Ising model on the close-packed bilayer, with J₁, J₁′, J₂, J₃, J₃′ and h

The infinite close-packed bilayer consists of the integer points (x, y, z) with z = 0 or 1 and x − y ≡ z mod 3, with metric R² = x² + xy + y² + 2z². Each site has a spin σ = ±1, and H = Σ J σᵢσⱼ − Σ h σᵢ, counting each pair once, with couplings labelled by symmetry class.

class | R² | example | pairs per site
1 | 3 | (0,0,0) to (1,1,0), Δz = 0 | 3
1′ | 3 | (0,0,0) to (1,0,1), Δz = ±1 | 3/2
2 | 6 | (0,0,0) to (0,2,1) | 3/2
3 | 9 | (0,0,0) to (3,0,0), Δz = 0 | 3
3′ | 9 | (0,0,0) to (2,1,1), Δz = ±1 | 3

Bound the ground-state energy per site, E₀, for (J₁, J₁′, J₂, J₃, J₃′, h) = (10, −11, 4, 6, 9, 83), (4, −4, 2, −1, 1, 22) and (5, −4, 2, 1, 3, 19).

With spatial averages M = ⟨σ⟩ and C = ⟨σᵢσⱼ⟩, the energy per site is E = 3J₁C₁ + (3/2)J₁′C₁′ + (3/2)J₂C₂ + 3J₃C₃ + 3J₃′C₃′ − hM. An inequality that holds in every state of a small cluster can be averaged over all the cluster's symmetry images. That makes it a linear constraint on these moments in any configuration, periodic or not. Below, a, b, c, … are the values on a cluster's sites, in order, and brackets give the classes of their pairs. Each step adds a constraint that the last optimum violates, and minimizes E again. The steps were picked from a wider search, with the final certificate known.

For (10, −11, 4, 6, 9, 83), E = −83M + 30C₁ − (33/2)C₁′ + 6C₂ + 18C₃ + 27C₃′. Term by term, E ≥ −361/2 at the moments (M, C₁, C₁′, C₂, C₃, C₃′) = (1, −1, 1, −1, −1, −1).
On the pair a (0,0,0), b (1,1,0) [in class 1], L₁ = ⟨(1−a)(1−b)⟩ = 1 − 2M + C₁ ≥ 0. It was −2 at the last optimum; now linear programming gives E ≥ −241/2 at (1, 1, 1, −1, −1, −1).
On (0,0,0), (2,1,1) [in class 3′], L₂ = ⟨(1−a)(1−b)⟩ = 1 − 2M + C₃′ ≥ 0. It was −2; now E ≥ −195/2 at (0, −1, 1, −1, −1, −1).
On the tetrahedron a (2,−1,0), b (0,0,0), c (3,0,0), d (0,2,1) [ab, ac in class 1; bd in 2; bc in 3; ad, cd in 3′], ⟨(a+b+c+d−1)²⟩ = 5 − 8M + 4C₁ + 2C₂ + 2C₃ + 4C₃′ ≥ 1, as the sum is odd, so L₃ = 2 − 4M + 2C₁ + C₂ + C₃ + 2C₃′ ≥ 0. It was −4; now E ≥ −70 at (1/2, 0, 1, 1, −1, 0).
On (0,0,0), (3,0,0) [in class 3], L₄ = ⟨(1−a)(1−b)⟩ = 1 − 2M + C₃ ≥ 0. It was −1; now E ≥ −379/6 at (1/3, −1/3, 1, 1, −1/3, −1/3).
On (0,0,0), (3,0,0), (1,0,1) [ac in 1′; bc in 2; ab in 3], (a+b−c)² ≥ 1 gives L₅ = 1 − C₁′ − C₂ + C₃ ≥ 0. It was −4/3; now E ≥ −58 at (1/2, 0, 1, 0, 0, 0).
On the regular tetrahedron a (2,−1,0), b (0,0,0), c (1,1,0), d (1,0,1) [ab, ac, bc in 1; ad, bd, cd in 1′], ⟨(a+b+c−d−1)²⟩ = 5 − 4M + 6C₁ − 6C₁′ ≥ 1, so L₆ = 2 − 2M + 3C₁ − 3C₁′ ≥ 0. It was −2; now E ≥ −479/10 at (2/5, −1/5, 1/5, 3/5, −1/5, −1/5).
On the centred triangle a (0,0,0), b (3,0,0), c (1,1,0), d (0,3,0) [ac, bc, cd in 1; ab, ad, bd in 3], ⟨(a+b+c+d−1)²⟩ = 5 − 8M + 6C₁ + 6C₃ ≥ 1, so L₇ = 2 − 4M + 3C₁ + 3C₃ ≥ 0. It was −4/5; now E ≥ −287/6 at (1/3, 1/9, 5/9, 1/9, −1/3, −1/3).
The certificate is E + 287/6 = (25/2)L₂ + (29/4)L₃ + (37/4)L₄ + (5/4)L₅ + (61/12)L₆ + (1/12)L₇, in which no term is negative. From above, a search of periodic cells suggests σ = −1 only at (2,−1,0), (0,0,0), (4,1,0), (0,−1,1), (1,0,1), (5,1,1), with periods (3,3,0), (−3,6,0) (18-site cell). Per cell 24 of 54, 6 of 27, 12 of 27, 36 of 54 and 36 of 54 pairs are antiparallel, which matches the optimum, so E₀ = −287/6.
Relative to the ordering energy (a uniformly random configuration’s energy minus this one’s), 287/6, the gap went 277%, 152%, 104%, 46%, 32%, 21%, 0.14%, 0, and dropping one constraint reopens it to 52% (L₂), 20% (L₃), 16% (L₄), 3.5% (L₅), 21% (L₆) or 0.14% (L₇). For general couplings the multipliers are (2J₁ + 2J₁′ − 5J₂ − 6J₃ + h)/2 on L₂, (5J₂ + 6J₃ + 6J₃′ − 2J₁ − 2J₁′ − h)/4 on L₃, (7J₂ + 6J₃ + h − 10J₁ − 4J₁′ − 6J₃′)/4 on L₄, (6J₃ + 6J₃′ − 2J₁ − 2J₁′ − J₂ − h)/4 on L₅, (2J₁ − 4J₁′ + J₂ − 6J₃ − 6J₃′ + h)/12 on L₆ and (14J₁ + 8J₁′ − 11J₂ − 6J₃ − 6J₃′ + h)/12 on L₇. Varying h alone, the proof holds for 82 ≤ h ≤ 88.

For (4, −4, 2, −1, 1, 22), E = −22M + 12C₁ − 6C₁′ + 3C₂ − 3C₃ + 3C₃′. With L₁ to L₇, E ≥ −19 at (1, 1, 1, −1, 1, 1).
On the sites of L₅, (b+c−a)² ≥ 1 gives L₈ = 1 − C₁′ + C₂ − C₃ ≥ 0. It was −2; now E ≥ −16 at (1/4, −1/2, 0, 0, 1, −1/2).
On (0,0,0), (−1,2,0), (2,1,1) [ab in 1; ac, bc in 3′], (a+b+c)² ≥ 1 gives L₉ = 1 + C₁ + 2C₃′ ≥ 0. It was −1/2; now E ≥ −47/3 at (1/3, −1/3, 1/9, −1/9, 7/9, −1/3).
On the tetrahedron a (0,0,0), b (0,3,0), c (1,0,1), d (−1,1,1) [cd in 1; ac, ad in 1′; ab in 3; bc, bd in 3′], ⟨(b+c+d−a−1)²⟩ = 5 − 4M + 2C₁ − 4C₁′ − 2C₃ + 4C₃′ ≥ 1, so L₁₀ = 2 − 2M + C₁ − 2C₁′ − C₃ + 2C₃′ ≥ 0. It was −2/3; now E ≥ −15 at (1/2, 0, 1/3, −1/3, 1/3, 0).
On (0,0,0), (0,2,1) [in class 2], L₁₁ = ⟨(1−a)(1−b)⟩ = 1 − 2M + C₂ ≥ 0. It was −1/3, but (1/3, −1/3, 1/9, −1/3, 5/9, −1/9) still reaches −15.
On a (2,−1,0), b (0,0,0), c (1,1,0), d (2,1,1), e (0,2,1) [ab, ac, bc, de in 1; cd, ce in 1′; ad, be in 2; ae, bd in 3′], ⟨(a+b+c+d+e−2)²⟩ = 9 − 20M + 8C₁ + 4C₁′ + 4C₂ + 4C₃′ ≥ 1, so L₁₂ = 2 − 5M + 2C₁ + C₁′ + C₂ + C₃′ ≥ 0. It was −2/3; now E ≥ −29/2 at (1/2, 0, 1/3, 0, 2/3, 1/6).
The certificate is E + 29/2 = (27/4)L₁ + (7/8)L₆ + (15/8)L₈ + (9/8)L₁₀ + (3/8)L₁₁ + (3/4)L₁₂. Take σ = −1 only where x + y + 4z ≡ 0, 3 mod 8 (16-site cell). Per cell 24 of 48, 8 of 24, 12 of 24, 8 of 48 and 20 of 48 pairs are antiparallel, which matches the optimum, so E₀ = −29/2.
Relative to the ordering energy, 29/2, the gap went 31%, 10%, 8.0%, 3.4%, 3.4%, 0, and dropping one constraint reopens it to 17% (L₁), 10% (L₆), 4.7% (L₈), 4.7% (L₁₀), 0.69% (L₁₁) or 3.4% (L₁₂). The simpler choice of σ = −1 only where x ≡ 0 mod 3 (6-site cell) has moments (1/3, −1/3, 1/9, 1/9, 1, 1/9), so the certificate's nonzero term is L₁₁ = 4/9, and it lies (3/8)·(4/9) = 1/6 above the lower bound.

For (5, −4, 2, 1, 3, 19), E = −19M + 15C₁ − 6C₁′ + 3C₂ + 3C₃ + 9C₃′. With L₁ to L₁₂, E ≥ −13 at (1/3, −1/3, 1/9, 5/9, 1/9, −1/3).
On a (0,0,0), b (1,1,0), c (−1,2,0), d (1,0,1), e (0,2,1) [ab, ac, bc, de in 1; ad, bd, be, ce in 1′; ae, cd in 2], ⟨(a+b+c−d−e)²⟩ = 5 + 8C₁ − 8C₁′ − 4C₂ ≥ 1, so L₁₃ = 1 + 2C₁ − 2C₁′ − C₂ ≥ 0. It was −4/9; now E ≥ −241/19 at (4/19, −7/19, 3/19, −1/19, 5/19, −6/19).
On the rectangle a (2,−1,0), b (0,0,0), c (2,1,1), d (0,2,1) [ab, cd in 1; ac, bd in 2; ad, bc in 3′], ⟨(a+b+c+d−1)²⟩ = 5 − 8M + 4C₁ + 4C₂ + 4C₃′ ≥ 1, so L₁₄ = 1 − 2M + C₁ + C₂ + C₃′ ≥ 0. It was −3/19; now E ≥ −457/37 at (13/37, −7/37, 9/37, 5/37, 5/37, −9/37).
On a (2,−1,0), b (0,0,0), c (3,0,0), d (1,1,0), e (−1,2,0), f (2,2,0), g (0,3,0), k (1,0,1), l (2,1,1), m (0,2,1), add these lines, whose means follow the arrows:
  −2(d + k + l + m) − 4(a + b + c + e + f + g) → −32M
  3(ab + cf + eg) + 2(ac + be + fg) + ad + bd + cd + de + df + dg → 21C₁
  −(ak + bk + cl + em + fl + gm) → −6C₁′
  al + bm + ck + ek + fm + gl → 6C₂
  ae + af + bc + bg + cg + ef → 6C₃
  2(am + bl + cm + el + fk + gk) → 12C₃′
Over 2¹⁰ states the least sum is −17, so L₁₅ = 17 − 32M + 21C₁ − 6C₁′ + 6C₂ + 6C₃ + 12C₃′ ≥ 0. It was −36/37; now E ≥ −85/7 at (1/7, −1/7, 3/7, −1/7, −1/7, −3/7).
The certificate is E + 85/7 = (3/2)L₃ + (3/14)L₉ + (3/14)L₁₀ + (27/14)L₁₃ + (12/7)L₁₄ + (2/7)L₁₅. Take σ = −1 only where 4x − y ≡ 0, 1, 4, 6, 9, 10 mod 21 (14-site cell). Per cell 24 of 42, 6 of 21, 12 of 21, 24 of 42 and 30 of 42 pairs are antiparallel, which matches the optimum, so E₀ = −85/7.
Relative to the ordering energy, 85/7, the gap went 7.1%, 4.5%, 1.7%, 0, and dropping one constraint reopens it to 0.56% (L₉), 0.88% (L₁₀), 1.6% (L₁₃), 0.29% (L₁₄) or 1.7% (L₁₅). Dropping just L₃ costs nothing. As C₃ = −1/7 + 5L₃ − (9/7)L₉ − (2/7)L₁₀ + (17/7)L₁₃ + (12/7)L₁₄ − (5/7)L₁₅, any configuration within ε of E₀ has −1/7 − 6ε ≤ C₃ ≤ −1/7 + (10/3)ε.

The searches whose results were kept took 1 s.